Weighted cluster bounds for the spinless t–V model on the dice lattice at n = 1/6

Spinless fermions move on an infinite two-dimensional lattice with sites A, B and C in each cell. Each cell's bonds, with the far end's cell offset in brackets, are A–B, B–A(1,0), C–A(1,0), B–A(0,1), C–A(0,1), C–A(1,1). Coordination numbers are 6 for A, and 3 for B and C.

  H = Σ_bonds [−t T_ij + V n_i n_j],

with T_ij = c†_i c_j + h.c. and n_i = c†_i c_i. Here t = 1 and V = 2. There are n = 1/6 fermions per site, or 1/2 per cell, and e is the ground-state energy per site. How well do clusters of 2 to 14 sites bound e from below?

Bounds are rounded outwards (lower ones down, upper ones up), and levels are rounded down unless marked “about”. Unless stated otherwise, gaps and percentages come from the printed numbers.

Single bonds. Sharing each site's terms equally among its bonds writes H − μ Σ n_i, with μ = −4.2, as a sum of two-site operators h.
  6 per cell (1 = A, 2 = B): h = −T_12 + 2 n_1 n_2 + 0.7 n_1 + 1.4 n_2. With N = 0 to 2 fermions the lowest levels are 0, 1.05 − 0.05√449 ≥ −0.0095 and 4.1.
A cell has ⟨Σ n_i⟩ = 0.5, so e ≥ [6 × (−0.0095) − 4.2 × 0.5]/3 = −0.7190.

Upper bounds come from trial states. Uncorrelated sites, filled at random, have energy 1/9. A Hartree–Fock state with about equal densities on equivalent sites gives e ≤ −0.4567. Separate strips holding 8/9 of the bonds, in matrix-product states of bond dimension 50, give e ≤ −0.4309. A gap is the distance from a lower bound to −0.4567, relative to the energy 1/9 + 0.4567 ≈ 0.5678 gained over the uncorrelated sites.

Anderson's clusters. Averaging a ground state over the lattice's symmetries keeps its energy and gives equivalent terms equal means. The equivalent sites are B ~ C. So if a cluster operator h has the same total coefficient, for each type of term, as one cell of H − μ Σ n_i, then 3e − 0.5μ = ⟨h⟩, which is at least the lowest level λ of h over all sectors of particle number. Each bound has its own best μ, and a cluster's means refer to a mixture of the lowest states of h with the right density. The table gives the lower bound on e when each total is shared equally, and when the shares are optimized. Sites are named by position, so B10 is site B of cell (1,0).
row | sites | shape | bonds | largest sector | equal weights | optimized | gap | seconds
(a) | B00 C00 A01 | path | 2 | 3 | −0.7072 | −0.7072 | 44% | <0.1
(b) | A00 B00 A01 | path | 2 | 3 | −0.7072 | −0.7072 | 44% | <0.1
(c) | B00 C00 A01 A10 | 4-ring | 4 | 6 | −0.7072 | −0.7072 | 44% | <0.1
(d) | A00 B00 A01 A10 | star | 3 | 6 | −0.7072 | −0.7072 | 44% | <0.1
(e) | B00 C00 A01 B01 A10 | 4-ring, one dangling site | 5 | 10 | −0.7399 | −0.7072 | 44% | <0.1
(f) | A00 B00 C00 A01 A10 | 4-ring, one dangling site | 5 | 10 | −0.7399 | −0.7072 | 44% | <0.1
(g) | B00 C00 A01 B01 A10 A11 | two 4-rings | 7 | 20 | −0.6928 | −0.6707 | 38% | <0.1
(h) | A00 B00 C00 A01 A10 A11 | 4-ring, two dangling sites | 6 | 20 | −0.7028 | −0.6697 | 38% | <0.1
(i) | B00 C00 A01 B01 A10 B10 A11 | three 4-rings | 9 | 35 | −0.6179 | −0.6141 | 28% | <0.1
(j) | A00 B00 C00 A01 B01 A10 A11 | two 4-rings, one dangling site | 8 | 35 | −0.6560 | −0.6309 | 31% | <0.1
(k) | B00 C00 A01 B01 C01 A10 B10 A11 | three 4-rings, one dangling site | 10 | 70 | −0.6148 | −0.5975 | 25% | 0.1
(l) | A00 B00 C00 A01 B01 A02 A10 A11 | two 4-rings, two dangling sites | 9 | 70 | −0.6338 | −0.6083 | 27% | <0.1
(m) | B00 C00 A01 B01 C01 A02 A10 B10 A11 | four 4-rings | 12 | 126 | −0.6051 | −0.5772 | 21% | 0.2
(n) | A01 B01 C01 A02 C10 A11 B11 A12 A21 | three 4-rings, one dangling site | 11 | 126 | −0.6186 | −0.5852 | 23% | 0.2
(o) | B01 C01 A02 B02 C10 A11 B11 C11 A12 A21 | five 4-rings | 14 | 252 | −0.5827 | −0.5616 | 18% | 0.2
(p) | C00 A01 B01 C01 A02 A10 B10 C10 A11 B11 | three 4-rings, two dangling sites | 12 | 252 | −0.6175 | −0.5573 | 18% | 0.2
(q) | B01 C01 A02 B02 C02 A03 C10 A11 B11 C11 A12 A21 | six 4-rings | 17 | 924 | −0.5797 | −0.5501 | 16% | 1
(r) | C00 A01 B01 C01 A02 A10 B10 C10 A11 B11 A12 A20 | five 4-rings | 16 | 924 | −0.5803 | −0.5434 | 15% | 0.8
(s) | B01 C01 A02 B02 C02 C10 A11 B11 C11 A12 B12 A21 B21 A22 | seven 4-rings, one dangling site | 20 | 3432 | −0.5715 | −0.5388 | 14% | 3
(t) | B00 C00 A01 B01 C01 A02 A10 B10 C10 A11 B11 A12 A20 A21 | seven 4-rings | 20 | 3432 | −0.5692 | −0.5349 | 14% | 4
With equal weights (e), (f), (l), (n) and (p) each lose to some smaller cluster. Optimized, (o) with 10 sites beats every equal-weight row. At equal size, optimized (h) beats (g), (p) beats (o) and (r) beats (q) despite having fewer bonds.

Number the sites as listed, from 1. Row (e) has bonds 13 15 23 25 34. Its optimized weights, at μ = −4.24, round to
  h = −1.66(T_13 + T_23)/2 − 2.6(T_15 + T_25)/2 − 1.74 T_34 + 4.8(n_1 n_3 + n_2 n_3)/2 + 4.8(n_1 n_5 + n_2 n_5)/2 + 2.4 n_3 n_4 + 2.4 n_3 + 1.84 n_5 + 6.03(n_1 + n_2)/2 + 2.45 n_4.
With 0, 1, 2, … fermions the lowest levels are about 0.000, −0.002, 1.35, 6.33, 13.96, 24.72. The proved minimum gives e ≥ [−0.0016 − 4.24 × 0.5]/3 = −0.7072.

Row (g) has bonds 13 15 23 25 26 34 46. Its optimized weights, at μ = −1.29, round to
  h = −2.07(T_13 + T_34)/2 − 1.01(T_15 + T_46)/2 − 0.34 T_23 − 2.58(T_25 + T_26)/2 + 2.72(n_1 n_3 + n_3 n_4)/2 + 2.81(n_1 n_5 + n_4 n_6)/2 + 3.17 n_2 n_3 + 3.3(n_2 n_5 + n_2 n_6)/2 + 0.75 n_3 + 0.54(n_5 + n_6)/2 + 0.76(n_1 + n_4)/2 + 1.82 n_2.
The levels are about 0.00, −1.367, −1.368, −0.75, 1.93, 6.91, 15.87. The proved minimum gives e ≥ [−1.3681 − 1.29 × 0.5]/3 ≥ −0.6711. A separate certificate, not shown, has less rounded coefficients, and its own minimum over all particle numbers gives −0.6707.

Row (h) has bonds 12 24 25 34 35 36. Its optimized weights, at μ = −2.49, round to
  h = −2.71(T_12 + T_36)/2 − 3.29(T_24 + T_25 + T_34 + T_35)/4 + 2.29(n_1 n_2 + n_3 n_6)/2 + 9.71(n_2 n_4 + n_2 n_5 + n_3 n_4 + n_3 n_5)/4 + 1.11(n_1 + n_6)/2 + 1.38(n_4 + n_5)/2 + 4.98(n_2 + n_3)/2.
The levels are about 0.00, −0.764, −0.766, 0.36, 1.53, 10.04, 19.47. The proved minimum gives e ≥ [−0.7664 − 2.49 × 0.5]/3 ≥ −0.6705. A separate certificate with less rounded coefficients gives −0.6697.

Row (k) has bonds 13 16 23 26 28 34 48 58 67 78. In its certificate, at μ = −1.52, h is the sum over rows of the coefficient times the average of the operators.
operators | equal share | mean at equal shares (uncertified) | optimized coefficient, rounded
T_ij, total −6:
  T_13, T_16 | 1/5 | 0.35 | −1
  T_23, T_26 | 1/5 | 0.34 | −1.16
  T_28 | 1/10 | 0.36 | −0.83
  T_34, T_67 | 1/5 | 0.19 | −1.22
  T_48, T_78 | 1/5 | 0.34 | −1.21
  T_58 | 1/10 | 0.34 | −0.58
n_i n_j, total 12:
  n_1 n_3, n_1 n_6 | 1/5 | 0.002 | 1.41
  n_2 n_3, n_2 n_6 | 1/5 | 0.003 | 3.48
  n_2 n_8 | 1/10 | 0.01 | 1.84
  n_3 n_4, n_6 n_7 | 1/5 | 0.01 | 1.8
  n_4 n_8, n_7 n_8 | 1/5 | 0.002 | 2.33
  n_5 n_8 | 1/10 | 0.002 | 1.14
n_i on A, total 1.52:
  n_3, n_6 | 2/3 | 0.19 | 0.64
  n_8 | 1/3 | 0.32 | 0.88
n_i on B and C, total 3.04:
  n_1 | 1/5 | 0.18 | 0.54
  n_2 | 1/5 | 0.18 | 1.11
  n_4, n_7 | 2/5 | 0.10 | 1.07
  n_5 | 1/5 | 0.10 | 0.32
The levels are about 0.00, −1.033, −1.034, −0.88, 0.17, 1.78, 4.85, 9.19, 16.56. The proved minimum gives e ≥ [−1.0339 − 1.52 × 0.5]/3 ≥ −0.5980. A separate certificate with less rounded coefficients gives −0.5975. Equal weights let ⟨T_28⟩ exceed ⟨T_34⟩ by 0.17, and the optimum brings both to about 0.31.

Reweighting (k) gains 0.0173, or 11% of its gap at equal weights. By the unrounded bounds of separate runs, reweighting only n_i gives 84% of that gain, only T_ij gives 71% and only n_i n_j gives 28%. Reweighting all but n_i gives 85%, all but T_ij gives 95% and all but n_i n_j gives 97%.

The gap 0.1408 of (k) splits among the terms of H by the difference of their uncertified means:
term | coefficient per site | mean in the bound | in the best trial state | part of the gap
T_ij | −2 | 0.3056 | 0.2577 | 0.096
n_i n_j | 4 | 0.0034 | 0.0147 | 0.045

Result: −0.5349 ≤ e ≤ −0.4567, a gap of 14%. The lower bound comes from row (t), by a separate certificate that is not shown.